Bounds on the spin states of a linear bridge between two t₂g⁵ ions

The cluster has eight orbitals and 14 electrons, with model parameters in eV:
- ions A and B: orbitals xz, yz and xy at ε = −16; U = 6, J = 1
- ligand L: orbitals x and y at ε = 0; no interaction
Each atom has Σ εᵢnᵢ + U Σ nᵢ↑nᵢ↓, plus Kanamori's (U − 5J/2)nᵢnⱼ − 2J Sᵢ·Sⱼ + J(c†ᵢ↑c†ᵢ↓cⱼ↓cⱼ↑ + h.c.) for each pair of its orbitals. The hopping −t Σσ (c†ᵢσ cⱼσ + h.c.) has t = 0.9 for A(xz)–L(x), A(yz)–L(y), B(xz)–L(x) and B(yz)–L(y).

E(S) is this finite model's lowest energy with total spin S, measured from −80 eV, the rounded minimum without hopping. Which spin is lowest, and how much of the Hilbert space does a proof need?

Bounds are rounded outwards (lower ones down, upper ones up, after a tiny safety margin that can shift even round values). Unless stated otherwise, differences and percentages come from the printed numbers, and those marked ≤ are rounded up.

Write n(s) for an atom with n electrons and spin s. The atomic multiplets used below are
- A and B: 4(1) at −41; 4(0) at −39; 5(1/2) at −40; 6(0) at −36
- L: 0 for any filling

Sort the states of spin S into classes by the multiplet on each atom, merging classes that differ by a symmetry of the bond pattern. If a state's parts have lengths xₖ, then ⟨H⟩ ≥ Σ fₖxₖ² − 2Σ τₖₗxₖxₗ, where fₖ is class k's atomic energy and τₖₗ, for l < k, is the norm of the hopping between two classes. So this comparison matrix's lowest eigenvalue bounds E(S) from below. H also conserves the parity of the electron count in each of {A(xz), L(x), B(xz)}, {A(yz), L(y), B(yz)}, A(xy) and B(xy), so each parity sector can have its own matrix, and E(S) is at least the least of their bounds. Numerically a lowest state lies in (odd, odd, even, even) for S = 0 and 1. There the matrix has four classes for S = 0 and four classes for S = 1.

class | A L B | f | τ to earlier rows, S = 0 | τ to earlier rows, S = 1 | x² at the bound, S = 1 | true weight
1 | 5(1/2) 4(0) 5(1/2) | 0 | – | – | 0.871 | 0.871
2 | 6(0) 4(0) 4(1) | 3 | no such state | – | 0.015 | 0.015
3 | 6(0) 3(1/2) 5(1/2) | 4 | 1.27 to 1 | 1.27 to 1, 1.27 to 2 | 0.109 | 0.109
4 | 6(0) 4(0) 4(0) | 5 | 1.27 to 3 | no such state | – | –
5 | 6(0) 2(0) 6(0) | 8 | 1.80 to 3 | no such state | – | –
6 | 6(0) 2(1) 6(0) | 8 | no such state | 1.80 to 3 | 0.005 | 0.005

With their entries unrounded, the matrices' lowest eigenvalues are at least −0.4321 and −0.4504. Next, keep all states below a cut in f. Alone they give an upper bound. Keeping their coupling to the rest, whose own block is replaced by floors from its comparison matrix, gives a lower bound. For S = 1 the cuts keep 9 and 27 of 28 states. The last row is a verified diagonalization, and the others took 0.07 s in all.

method | E(0) | E(1)
classes by charge alone | ≥ −0.433 | ≥ −0.451
classes by multiplet | ≥ −0.446 | ≥ −0.451
classes by multiplet and parity | ≥ −0.446 | ≥ −0.451
cut at 1 eV | [−0.446, 0.001] | [−0.451, 0.001]
cut at 6 eV | [−0.433, −0.395] | [−0.451, −0.411]
all states | [−0.4321, −0.4320] | [−0.4504, −0.4503]

For S = 1 the multiplet bound in the sector shown is tight to 10⁻⁶ eV before rounding. Finer classes needn't help: for S = 0, splitting the charge classes by multiplet lowers the bound. The ground state is a triplet, and the singlet is 18.2 to 18.4 meV higher. Given its upper bound, the rows down to classes by charge alone already exclude the other spin shown.

With every hopping scaled, the bound by multiplet and parity and a numerical eigenvector give these brackets.

factor | E(0) | E(1) | width/|E(1)|
0.25 | [−0.02550, −0.02543] | [−0.02553, −0.02552] | ≤0.04%
0.5 | [−0.10408, −0.10321] | [−0.10454, −0.10453] | ≤0.01%
1.5 | [−1.072, −1.013] | [−1.07803, −1.07802] | ≤0.01%
2 | [−1.965, −1.823] | [−1.94507, −1.94506] | ≤0.01%